The ground-state spin of Fe₇Cu₄ as an 11-site fragment of the face-centred cubic lattice

Sites 1, 3…7, 9 are Fe³⁺ (s = 5/2); sites 2, 8, 10, 11 are Cu²⁺ (s = 1/2). H = Σ J Sᵢ·Sⱼ over 19 bonds (model values, cm⁻¹):
J = 60 on 2–4, 2–5, 6–8, 7–8
J = 30 on 2–8
J = 20 on 2–6, 2–7, 4–8, 5–8, 6–10, 7–11, 9–10, 9–11
J = 10 on 1–4, 1–6, 3–5, 3–7, 4–6, 5–7
Without diagonalizing, which total spin from 1/2 to 39/2 has the least energy E(S)? M is the total Sᶻ.

Bounds, including those in the coupled state's steps, are rounded outwards (lower ones down, upper ones up). Differences and the percentage come from the printed bounds.

Lieb–Mattis fails on the loop 1–4–6–1, with its 3 antiferromagnetic bonds. A best collinear state turns 4, 5, 6, 7, 9 down and frustrates 2–8, 4–6, 5–7, for an energy −882.5 + 2×132.5 = −617.5 and |M| = 11/2.

S(A) sums the spins on the sites A, and a ⊗ b → c gives the sizes of two spins and of their sum. In a coupled state Sᵢ acts as gᵢS(A) (projection theorem), with g = 1 at first. Joining A to B adds the energy K times the product S(A)·S(B), where K = Σ J gᵢgⱼ over the bonds between them:
  Align S(3,8) to 3: g = 1/6 for s = 1/2 and 5/6 for s = 5/2.
  Align S(4,5) to 5: g = 1/2.
  Align S(10,11) to 1: g = 1/2.
  S₂ with S(4,5), 1/2 ⊗ 5 → 9/2: product (24.75 − 0.75 − 30)/2 = −3, K = 2×60×(1/2) = 60, energy −180; g scales by (0.75 − 3)/24.75 = −1/11 and 12/11.
  S(2,4,5) with S₆, 9/2 ⊗ 5/2 → 7: product (56 − 24.75 − 8.75)/2 = 11.25, K = 20×(−1/11) + 10×(6/11) = 40/11, energy 450/11; g scales by (24.75 + 11.25)/56 = 9/14 and 5/14.
  S₁ with S(2,4,5,6), 5/2 ⊗ 7 → 9/2: product (24.75 − 8.75 − 56)/2 = −20, K = 10×(27/77) + 10×(5/14) = 545/77, energy −10900/77; g scales by (8.75 − 20)/24.75 = −5/11 and 16/11.
  S(1,2,4,5,6) with S₇, 9/2 ⊗ 5/2 → 7: product (56 − 24.75 − 8.75)/2 = 11.25, K = 20×(−72/847) + 10×(432/847) = 2880/847, energy 32400/847; g scales by (24.75 + 11.25)/56 = 9/14 and 5/14.
  S(1,2,4,5,6,7) with S(3,8), 7 ⊗ 3 → 4: product (20 − 56 − 12)/2 = −24, K = 30×(−324/5929)×(1/6) + 2×20×(1/6)×(1944/5929) + 10×(1944/5929)×(5/6) + 60×(1/6)×(180/539) + 10×(5/14)×(5/6) + 60×(1/6)×(5/14) > 14.53210, energy < −348.770; g scales by (56 − 24)/20 = 8/5 and −3/5.
  S(1…8) with S₉, 4 ⊗ 5/2 → 13/2: product (48.75 − 20 − 8.75)/2 = 10, K = 0, energy 0; g scales by (20 + 10)/48.75 = 8/13 and 5/13.
  S(1…9) with S(10,11), 13/2 ⊗ 1 → 11/2: product (35.75 − 48.75 − 2)/2 = −7.5, K = 20×(2304/7007)×(1/2) + 20×(32/91)×(1/2) + 2×20×(5/13)×(1/2) > 14.4969, energy < −108.726.
So min E ≤ −180 + 450/11 − 10900/77 + 32400/847 − 348.770 − 108.726 < −699.89, with S = 11/2. A matrix-product state certifies E(11/2) ≤ −723.22. Any sector with a lower bound above that is out.

Split H − 35M into solvable pieces, whose minima add up to a lower bound. M′ is a piece's own M:
  30 S₂·S₈ − 30M′ is least at 1/2 ⊗ 1/2 → 0: 30×(−0.75) − 30×0 = −22.5
  14 S₆·S₁₀ is least at 5/2 ⊗ 1/2 → 2: 14×(−1.75) = −24.5; likewise S₇·S₁₁
  40 S₂·S(4,5) is least at 1/2 ⊗ 5 → 9/2: 40×(−3) = −120
  40 S₈·S(6,7) is least at 1/2 ⊗ 5 → 9/2: 40×(−3) = −120
  14 S₉·S(10,11) − 35M′ is least at 5/2 ⊗ 1 → 3/2: 14×(−3.5) − 35×(3/2) = −101.5
  6 S₁₀·S(6,9) is least at 1/2 ⊗ 5 → 9/2: 6×(−3) = −18; likewise S₁₁·S(7,9)
  5 S(1,4,6)² − 35M′ is least at spin 5/2: 5×8.75 − 35×(5/2) = −43.75; likewise S(3,5,7)²
  20 S(2,8)·S(4,5,6,7) is least at 1 ⊗ 10 → 9: 20×(−11) = −220
Bonds in several pieces get their full J: 40 + 20 = 60 on 2–4, 6–8; 14 + 6 = 20 on 6–10, 9–10 (and bonds equivalent by symmetry). The pieces' fields total 35 on 1, 3…7, 9, 10, 11; 30 on 2, 8. The field missing on single spins costs at most 2×5×(1/2) = 5. Subtract the squares' s(s+1) terms, 262.5. The sum is −22.5 − 2×24.5 − 120 − 120 − 101.5 − 2×18 − 2×43.75 − 220 − 5 − 262.5 = −1024, so at M = S, E(S) ≥ −1024 + 35S. That reaches −723.22 at S ≈ 8.59, and excludes S ≥ 19/2.

A moment bound minimizes ⟨H⟩ requiring only ⟨O†O⟩ ≥ 0 for spin polynomials O of a given degree (at degree 3, scalars and vectors on connected sites), and that S² acts as S(S+1) in the moments used. Optimality adds two facts about a sector's lowest state: ⟨[H, Sᵢ·Sⱼ×Sₖ]⟩ = 0, and ⟨[O, [H, O]]⟩ ≥ 0 for O = Σ c Sᵢ·Sⱼ. Certified bounds on E(S) (costs are for S = 11/2), with a dash where one wasn't run:
S | multiplets | degree 1 (31 moments, <0.1 s) ≥ | degree 2 (713, 1 s) ≥ | + optimality (713, 2 s) ≥ | + degree 3 (2984, 17 s) ≥ | trial ≤
1/2 | 15,812 | −1086.65 | −693.11 | – | – | –
3/2 | 29,768 | −1111.17 | −703.85 | – | – | –
5/2 | 40,332 | −1132.65 | −712.40 | – | – | –
7/2 | 46,573 | −1152.19 | −718.90 | – | – | –
9/2 | 48,310 | −1170.01 | −723.21 | −722.51 | −720.48 | −719.67
11/2 | 46,047 | −1162.61 | −724.56 | −724.05 | −723.32 | −723.22
13/2 | 40,768 | −1132.90 | −697.53 | −696.82 | −695.38 | −694.73
15/2 | 33,697 | −1097.95 | −664.71 | – | – | –
17/2 | 26,058 | −1057.59 | −626.53 | – | – | –
The spins not listed are already excluded.

Degree 1 removes none; degree 2 removes S = 1/2 to 9/2, 13/2, 15/2 and 17/2. E(11/2) is enclosed to 0.1 cm⁻¹ (0.014% of 723.22). So the ground state has S = 11/2, as the collinear state suggests. The lowest level of another spin lies between −720.48 + 723.22 = 2.74 and −719.67 + 723.32 = 3.65 cm⁻¹ higher.

Uncertified mean ⟨Sᶻᵢ⟩ at M = S = 11/2 in the last relaxation (trial state in brackets): −1.99 (−1.99) on {1,3}, −0.39 (−0.39) on {2}, 2.17 (2.17) on {4,5}, 2.17 (2.17) on {6,7}, −0.39 (−0.39) on {8}, 2.37 (2.37) on {9}, −0.39 (−0.39) on {10,11}. Over all sites they add up to M, apart from rounding.